H₅⁴⁺ as an irregular planar cluster: a lower bound from the local energy of a combination of Slater functions

An electron moves around these fixed nuclei, with positions (x, y, z) in bohr:
  1: charge 1 at (−4, 1.4, 0)
  2: charge 1 at (0.6, −0.6, 0)
  3: charge 1 at (0.8, 3.1, 0)
  4: charge 1 at (4.3, −0.5, 0)
  5: charge 1 at (−1.7, −3.4, 0)
E is the ground-state energy. In atomic units, without the constant repulsion between the nuclei, H = −∇²/2 + V, where V is the sum over the nuclei of −(charge)/(distance from the nucleus). Write Δ for ∇².
A variational calculation with many Gaussians gives E ≈ −1.5319 (computed). The task is to prove a lower bound without a basis set.

Terms that are alike share a coefficient, and are written as sums:
  Σ is over all the nuclei
  Σ_B is over nucleus 2
  Σ_D is over nucleus 4
  Σ_F is over nucleus 5
  Σ_K is over the pair (2, 5), 3.6 apart
  Σ_L is over the pair (2, 3), 3.7 apart
  Σ_M is over the pair (2, 4), 3.7 apart
  Σ_N is over the pair (1, 2), 5.0 apart
  Σ_O is over the pair (3, 4), 5.0 apart
  Σ_P is over the pair (1, 3), 5.1 apart
Inside a sum, a is the electron's distance from the first nucleus and b from the second. So |∇a| = 1 and Δa = 2/a, and c = ∇a·∇b is the cosine of the angle between the directions to the two nuclei. Also r² = x² + y² + z².

For a positive function P, which may have cusps but no kink across a surface, the local energy of φ = P is
  W = Hφ/φ = V − ΔP/(2P).
For any state ψ, integration by parts gives ⟨ψ|H − W|ψ⟩ = ∫|∇ψ − ψ∇φ/φ|²/2 ≥ 0, so E ≥ inf W (Barta's inequality). If P is a linear combination of fixed functions, W ≥ a given bound is one linear constraint on the coefficients for each point, so the best bound comes from linear programs, and needs no integrals. Only a few constraints are active. Adding a multiple of f to P changes W at the rate ((V − W)f − Δf/2)/P. The sum of these rates, weighted by the active constraints' Lagrange multipliers, is the rate at which the best bound starts to change, so it gives the coefficient's sign. The exception is an f that outgrows P far away, as a negative coefficient would then make P negative. Limits are for ε → 0⁺. Where W diverges, the constraint is that its leading coefficient is not negative, and the rates are those of that coefficient. The rates use the printed coefficients. Multipliers and optimized values are only computed. The multipliers add up to 1, apart from those where W diverges, and negligible ones are left out. “Proved” means that P > 0 and W ≥ the bound were verified for all configurations by interval arithmetic on boxes, with 1/r as a coordinate far away, and with each pole bounded through its coefficient. Proved bounds are rounded down, and the gaps and their percentages come from the bounds and E as printed.

Far away, W tends to −k²/2 if P falls off as exp(−kr), so the bound can only approach E if k ≤ √(−2E) ≈ 1.75. Start with equal orbitals on all the nuclei, P = Σ(exp(−1.4a)). At a nucleus, W has a pole with coefficient 1.4/P minus the charge. For one nucleus of each kind:
  nucleus 1: P ≈ 1.002, coefficient 0.397
  nucleus 2: P ≈ 1.018, coefficient 0.375
  nucleus 3: P ≈ 1.007, coefficient 0.390
  nucleus 4: P ≈ 1.007, coefficient 0.390
  nucleus 5: P ≈ 1.007, coefficient 0.390
No pole is negative, and E ≥ −1.98 is proved, which leaves a gap of 0.45 to the computed E. W is lowest at (0.8, 1.2, 0), 1.8 from nucleus 2, which is constraint (1).

Each new term comes from a scan of simple ones, with exponents and constants sized from the variational calculation. Every candidate in turn is added, with all the coefficients roughly optimized, and is set aside if that fails or makes them very large. One of the rest is picked by how close its bound comes to the computed E, with a penalty for a long formula. The other candidates shown are sampled afterwards, favouring those that gain, but leaving out any that beat it or nearly tie. Pairs of the candidates shown are tried too, though some may be skipped. A pair is kept only if it looks clearly better than those tried that include the term picked and have no tiny coefficient. These tries are reported only when they are adopted.

Round 1. About 220 candidates are tried for a term βf, including these:
  f = Σ_O(exp(−1.12a − 0.28b)), Δf = Σ_O((−2.24/a − 0.56/b + 0.0784(17 + 8c)) exp(−1.12a − 0.28b)).
  f = Σ_B(a² exp(−1.4a)), Δf = Σ_B((6 − 8.4a + 1.96a²) exp(−1.4a)). It outgrows P far away, so β ≥ 0.
  f = Σ_N(exp(−0.7a − 0.7b)), Δf = Σ_N((−1.4/a − 1.4/b + 0.98(1 + c)) exp(−0.7a − 0.7b)).
  f = Σ_O(exp(−1.4a)/(1 + b)), Δf = Σ_O((−2.8/(a(1 + b)) + 1.96/(1 + b) − 2/(b(1 + b)²) + 2.8c/(1 + b)² + 2/(1 + b)³) exp(−1.4a)).
With all the coefficients optimized again:
  f | rate at (1) | best β | bound
  Σ_O(exp(−1.12a − 0.28b)) | 0.096 | 3.0 | −1.96
  Σ_B(a² exp(−1.4a)) | 1.1 | 0.27 | −1.78
  Σ_N(exp(−0.7a − 0.7b)) | 0.016 | 6.3 | −1.96
  Σ_O(exp(−1.4a)/(1 + b)) | 0.012 | no gain (meaning under about 1% of what is left to gain)
Keep Σ_B(a² exp(−1.4a)), so that P = Σ(exp(−1.4a)) + β Σ_B(a² exp(−1.4a)).
With β = 0.27, E ≥ −1.79 is proved, which leaves a gap of 0.26.
At the optimum, the active constraints are:
  (1) (0.7, 1.5, 0), 1.6 from nucleus 3: multiplier 0.54
  (2) (0.7, 0.2, 0), 0.81 from nucleus 2: multiplier 0.46

Round 2. About 220 candidates are tried for a term γf, including these:
  f = Σ_N(exp(−0.28a − 1.12b)), Δf = Σ_N((−0.56/a − 2.24/b + 0.0784(17 + 8c)) exp(−0.28a − 1.12b)).
  f = z² exp(−2√(2 + r²)), Δf = (2 + 4r²z²/(2 + r²) + 2r²z²/((2 + r²)√(2 + r²)) − 14z²/√(2 + r²)) exp(−2√(2 + r²)).
  f = Σ_F(a exp(−1.4a)), Δf = Σ_F((2/a − 5.6 + 1.96a) exp(−1.4a)).
  f = z² exp(−2√(5 + r²)), Δf = (2 + 4r²z²/(5 + r²) + 2r²z²/((5 + r²)√(5 + r²)) − 14z²/√(5 + r²)) exp(−2√(5 + r²)).
With all the coefficients optimized again:
  f | rates at (1), (2) | weighted sum | best γ | bound
  Σ_N(exp(−0.28a − 1.12b)) | −0.0059, 0.079 | 0.033 | 0.62 | −1.776
  z² exp(−2√(2 + r²)) | −0.057, −0.10 | −0.077 | −0.49 | −1.752
  Σ_F(a exp(−1.4a)) | −0.0053, −0.022 | −0.013 | no gain
  z² exp(−2√(5 + r²)) | −0.017, −0.022 | −0.019 | −2.4 | −1.743
Keep z² exp(−2√(5 + r²)), so that P = Σ(exp(−1.4a)) + β Σ_B(a² exp(−1.4a)) + γz² exp(−2√(5 + r²)).
With γ = −2.4 and β = 0.28, E ≥ −1.75 is proved, which leaves a gap of 0.22.
At the optimum, the active constraints are:
  (1) (0.9, 1.6, 0), 1.5 from nucleus 3: multiplier 0.47
  (2) (1.11, −0.05, 0), 0.75 from nucleus 2: multiplier 0.43
  (3) (−0.3, 0.5, 1.6), 2.1 from nucleus 2: multiplier 0.1

Round 3. So far k = 1.4. Try other values in P = Σ(exp(−ka)) + β Σ_B(a² exp(−ka)) + γz² exp(−2√(5 + r²)), optimizing the coefficients for each:
  k = 1.2: −1.724
  k = 1.4: −1.743
  k = 1.5: −1.776
  k = 1.6: −1.853
  k = 1.7: −1.953
Keep k = 1.2, so that P = Σ(exp(−1.2a)) + β Σ_B(a² exp(−1.2a)) + γz² exp(−2√(5 + r²)).
With γ = −2 and β = 0.12, E ≥ −1.727 is proved, which leaves a gap of 0.20.
At the optimum, the active constraints are:
  (1) (1, 0.3, 0), 0.98 from nucleus 2: multiplier 0.67
  (2) (−0.1, 0.4, 1.3), 1.8 from nucleus 2: multiplier 0.19
  (3) (0.9, 1.1, 0), 1.7 from nucleus 2: multiplier 0.14

Round 4. About 210 candidates are tried for a term δf, including these:
  f = Σ_M((b − a) exp(−1.2b)), Δf = Σ_M((−2/a + 2/b − 4.8 + 2.4a/b − 1.44a + 1.44b + 2.4c) exp(−1.2b)).
  f = Σ_P((a − b) exp(−1.2a)), Δf = Σ_P((2/a − 2/b − 4.8 + 2.4b/a + 1.44a − 1.44b + 2.4c) exp(−1.2a)).
  f = Σ_M(b exp(−1.2a)), Δf = Σ_M((2/b − 2.4b/a + 1.44b − 2.4c) exp(−1.2a)).
  f = Σ_D(exp(−1.2a)), Δf = Σ_D((1.44 − 2.4/a) exp(−1.2a)).
  f = Σ_O(exp(−0.6a − 1.2b)), Δf = Σ_O((−1.2/a − 2.4/b + 1.8 + 1.44c) exp(−0.6a − 1.2b)).
  f = Σ_L(exp(−1.2a)/(5 + b)), Δf = Σ_L((−2.4/(a(5 + b)) + 1.44/(5 + b) − 2/(b(5 + b)²) + 2.4c/(5 + b)² + 2/(5 + b)³) exp(−1.2a)).
  f = Σ_K(b exp(−1.2a)), Δf = Σ_K((2/b − 2.4b/a + 1.44b − 2.4c) exp(−1.2a)).
With all the coefficients optimized again:
  f | rates at (1), (2), (3) | weighted sum | best δ | bound
  Σ_M((b − a) exp(−1.2b)) | 0.017, −0.0027, 0.014 | 0.013 | no gain
  Σ_P((a − b) exp(−1.2a)) | −0.0050, 0.031, −0.00076 | 0.0024 | no gain
  Σ_M(b exp(−1.2a)) | −0.020, 0.74, −0.054 | 0.12 | no gain
  Σ_D(exp(−1.2a)) | −0.031, −0.0060, −0.017 | −0.024 | −0.74 | −1.708
  Σ_O(exp(−0.6a − 1.2b)) | −0.0037, −0.0014, 0.00046 | −0.0027 | −1.3 | −1.721
  Σ_L(exp(−1.2a)/(5 + b)) | 0.030, 0.012, 0.011 | 0.024 | 12 | −1.684
  Σ_K(b exp(−1.2a)) | 1.2, 0.61, 0.32 | 0.96 | 0.014 | −1.712
Keep Σ_L(exp(−1.2a)/(5 + b)), so that P = Σ(exp(−1.2a)) + β Σ_B(a² exp(−1.2a)) + γz² exp(−2√(5 + r²)) + δ Σ_L(exp(−1.2a)/(5 + b)).
With δ = 10, γ = −4 and β = 0.25, E ≥ −1.687 is proved, which leaves a gap of 0.16.

So far, P = Σ(exp(−1.2a)) + 0.25 Σ_B(a² exp(−1.2a)) − 4z² exp(−2√(5 + r²)) + 10 Σ_L(exp(−1.2a)/(5 + b))
gives E ≥ −1.687. The gap is 10% of the binding energy, −E.

The search went further. Those steps are left out, as each gained little or was not proved, but they did lead to a better bound. The best one proved is E ≥ −1.67, which leaves a gap of 0.14, and comes from
  P = Σ(exp(−1.2a)) + 0.29 Σ_B(a² exp(−1.2a)) − 3.9z² exp(−2√(5 + r²)) + 7 Σ_L(exp(−1.2a)/(5 + b)) + 0.3 Σ_B(a exp(−2a)).